An off-centre donor in a flat parabolic dot and a perpendicular magnetic field

The confinement has ω_x = 2 and ω_y = 2, and B = 4 lies along z. In effective atomic units and without spin, H = ½(p + A)² + 2(x − 0.5)² + 2y² − 1/r, with A = (−2y, 2x). Enclose E, the lowest level, in the 2D continuum.

Bounds, including intermediate ones, are rounded outwards (lower ones down, upper ones up). Gaps and percentages come from the printed numbers.

Expanded, H = H₀ − 1/r with H₀ = ½p² + 4r² − 2x + 2L_z + 0.5. Its normal modes have Ω⁴ − 24Ω² + 16 = 0, or Ω = 0.8284 and 4.828. So its spectrum starts at E₀ ≈ 2.828.

By the diamagnetic inequality, 0.41(p + A)² − 1/r ≥ −2/0.82. The rest of H is at least 0.921, so E ≥ −1.519. Giving 0.195p² to the attraction puts its level n = 1/2 at −2/0.39. Then H₀ − 0.195p² has Ω⁴ − 17.76Ω² + 0.7744 = 0, or Ω = 0.2091 and 4.209; and a classical minimum of −39/44, so it's at least 1.322. Together, E ≥ −3.807. From above, the trial function e^(−λr) with n, m = 1/2, 0 has ⟨H⟩ = 0.5λ² − 2λ + 0.5 + 6/λ², and λ = 2.6 gives E ≤ −0.432.

To prove E ≥ ε, show that H − ε has no negative eigenvalue. For a share t of the kinetic energy, write H − ε = [t(p² + λ²)/2 − 1/r] + W. The bracket is diagonal in the Sturmians, which are Coulomb functions with the common exponent λ and ⟨1/r⟩ = 1. Its entries are tλn − 1, with n = radial nodes + |m| + ½, so only the first few are negative. If W ≥ 0, then W ≥ WP(PWP)⁻¹PW for any projector P (Aronszajn), and with P on a few Sturmians that leaves a finite matrix. For one function φ, with w = ⟨s, Wφ⟩ on each Sturmian s, the determinant changes sign, so that one negative eigenvalue is lifted, if ⟨φ, Wφ⟩ + Σw²/(tλn − 1) < 0. Sturmians left out of a table have w = 0.

Take t = 0.41, λ = 3 and ε = −0.96. Then H₀ − 0.205p² has Ω⁴ − 17.44Ω² + 0.5184 = 0, or Ω = 0.17256 and 4.1726; and a classical minimum of −41/36, so it's at least 1.0336. That is at least ε + tλ²/2 = 0.885, so W ≥ 0. For the single Sturmian φ with n, m = 1/2, 0, which L_z annihilates,
  Wφ = [0.885/r − 3.04 + 4r² − 2x]φ.
The table has each operator's element between s and φ at λ = 1. By scaling, w is their sum with the weights −3.04/3 ≈ −1.01333, 4/3³ ≈ 0.148148 and −2/3² ≈ −0.222222, plus 0.885 for s = φ.
s (n, m) | overlap | r² | x | w | tλn − 1 | w²/(tλn − 1)
1/2, 0 | 1/2 | 3/4 | 0 | 0.4894 | −0.385 | −0.6221
3/2, 0 | −1/2 | −9/4 | 0 | 0.1733 | 0.845 | 0.03554
3/2, 1 | 0 | 0 | 3√2/8 | −0.1179 | 0.845 | 0.01645
3/2, −1 | 0 | 0 | 3√2/8 | −0.1179 | 0.845 | 0.01645
5/2, 0 | 0 | 9/4 | 0 | 0.3333 | 2.075 | 0.05354
5/2, 1 | 0 | 0 | −√6/8 | 0.06804 | 2.075 | 0.0022
5/2, −1 | 0 | 0 | −√6/8 | 0.06804 | 2.075 | 0.0022
7/2, 0 | 0 | −3/4 | 0 | −0.1111 | 3.305 | 0.0037
The last column and ⟨φ, Wφ⟩ = 0.4894 add up to −0.0026 < 0. That lifts the bracket's only negative entry, so E ≥ −0.96.

A mixture φ = Σ c·s does better, at t = 0.32, λ = 4 and ε = −0.74. Then H₀ − 0.16p² has Ω⁴ − 18.88Ω² + 2.0736 = 0, or Ω = 0.33238 and 4.3324; and a classical minimum of −4/9, so it's at least 1.8879. That covers ε + tλ²/2 = 1.82. With ⟨X⟩ for ⟨s, Xφ⟩ at λ = 4,
  w = ⟨s, Wφ⟩ = 2.72·n·c − 6.76⟨1⟩ + 4⟨r²⟩ − 2⟨x⟩, as L_z annihilates φ.
s (n, m) | c | ⟨1⟩ | ⟨r²⟩ | ⟨x⟩ | w | tλn − 1 | w²/(tλn − 1)
1/2, 0 | 5 | 0.7500 | 0.09375 | 0 | 2.105 | −0.36 | −12.31
3/2, 0 | −1 | −1.000 | −0.3281 | 0 | 1.368 | 0.92 | 2.034
3/2, 1 | 0 | 0 | 0 | 0.2652 | −0.5304 | 0.92 | 0.3058
3/2, −1 | 0 | 0 | 0 | 0.2652 | −0.5304 | 0.92 | 0.3058
5/2, 0 | 0 | 0.250000 | 0.421875 | 0 | −0.002500 | 2.2 | 2.8e-6
5/2, 1 | 0 | 0 | 0 | −0.2296 | 0.4592 | 2.2 | 0.09585
5/2, −1 | 0 | 0 | 0 | −0.2296 | 0.4592 | 2.2 | 0.09585
7/2, 0 | 0 | 0 | −0.23438 | 0 | −0.9375 | 3.48 | 0.2526
7/2, 1 | 0 | 0 | 0 | 0.05413 | −0.1083 | 3.48 | 0.0034
7/2, −1 | 0 | 0 | 0 | 0.05413 | −0.1083 | 3.48 | 0.0034
9/2, 0 | 0 | 0 | 0.04688 | 0 | 0.1875 | 4.76 | 0.0074
Here Σ cw = 9.157 and the last column sums to −9.206. Their total is negative, so E ≥ −0.74.

Now P takes all Sturmians with n ≤ N. The upper bound is Rayleigh–Ritz's in the same shells, with its own λ, and both are checked in interval arithmetic.
N | functions | λ | t | lower | upper | gap/binding | seconds, given λ
1/2 | 1 | 3 | 0.41 | −0.96 | −0.43 | 0.15 | 0.02
3/2 | 4 | 4 | 0.32 | −0.701 | −0.589 | 0.032 | 0.03
5/2 | 9 | 5 | 0.23 | −0.661 | −0.630 | 0.0089 | 0.03
9/2 | 25 | 5 | 0.232 | −0.6462 | −0.64453 | 4.8e-4 | 0.05
13/2 | 49 | 6 | 0.1715 | −0.645147 | −0.645075 | 2.1e-5 | 0.1
19/2 | 100 | 6 | 0.1715 | −0.6450928 | −0.6450916 | 3.5e-7 | 0.2
With E₀ ≈ 2.82842712, the binding energy obeys 3.4735187 ≤ E₀ − E ≤ 3.4735200, and relative gaps use its lower end. The earlier lower bounds fall short of the best upper one by 25% (diamagnetic inequality), 91% (shared kinetic energy), 9.1% (one-function projection) and 2.7% (mixture).

Perturbation theory from −2 adds 2 at first order, and −159/64 (|m| = 0) and −21/64 (|m| = 1) at second order. Its total, −2.81, is below the best lower bound by 62% of the binding energy.

Keeping only the lowest angular momenta, at N = 13/2 and the same λ, with t searched afresh:
max abs(m) | its weight in ψ at N = 19/2 (uncertified) | lower | upper
0 | 0.97719 | −0.696 | −0.561
1 | 0.02219 | −0.64587 | −0.6425
2 | 5.9e-4 | −0.645161 | −0.64497
3 | 2.0e-5 | −0.645158 | −0.645071
4 | 7.0e-7 | −0.645153 | −0.645075

The best Ritz function's moments (uncertified), with the first trial's in brackets, are ⟨1/r⟩ ≈ 4.88 (5.20), ⟨x²⟩ ≈ 0.106 (0.111), ⟨y²⟩ ≈ 0.0927 (0.111), ⟨x⟩ ≈ 0.0864 (0) and ⟨L_z⟩ ≈ −0.0164 (0).

Varying the offset, which leaves E₀ the same:
offset | binding at least | at most
0.05 | 3.8856 | 3.8860
0.3 | 3.7394 | 3.7395
0.5 | 3.4735 | 3.4736
0.65 | 3.1897 | 3.1898

The lowest level of H + gx is concave in g, and its slope is the mean ⟨x⟩. So the chords between lower bounds at ±g and E ≤ −0.6450916 enclose that mean.
g | lower at g | lower at −g | mean ≥ | ≤
0.6 | −0.6017871 | −0.7062959 | 0.072 | 0.103
0.06 | −0.6399948 | −0.6503685 | 0.0849 | 0.0880
0.006 | −0.6445750 | −0.6456124 | 0.08610 | 0.08680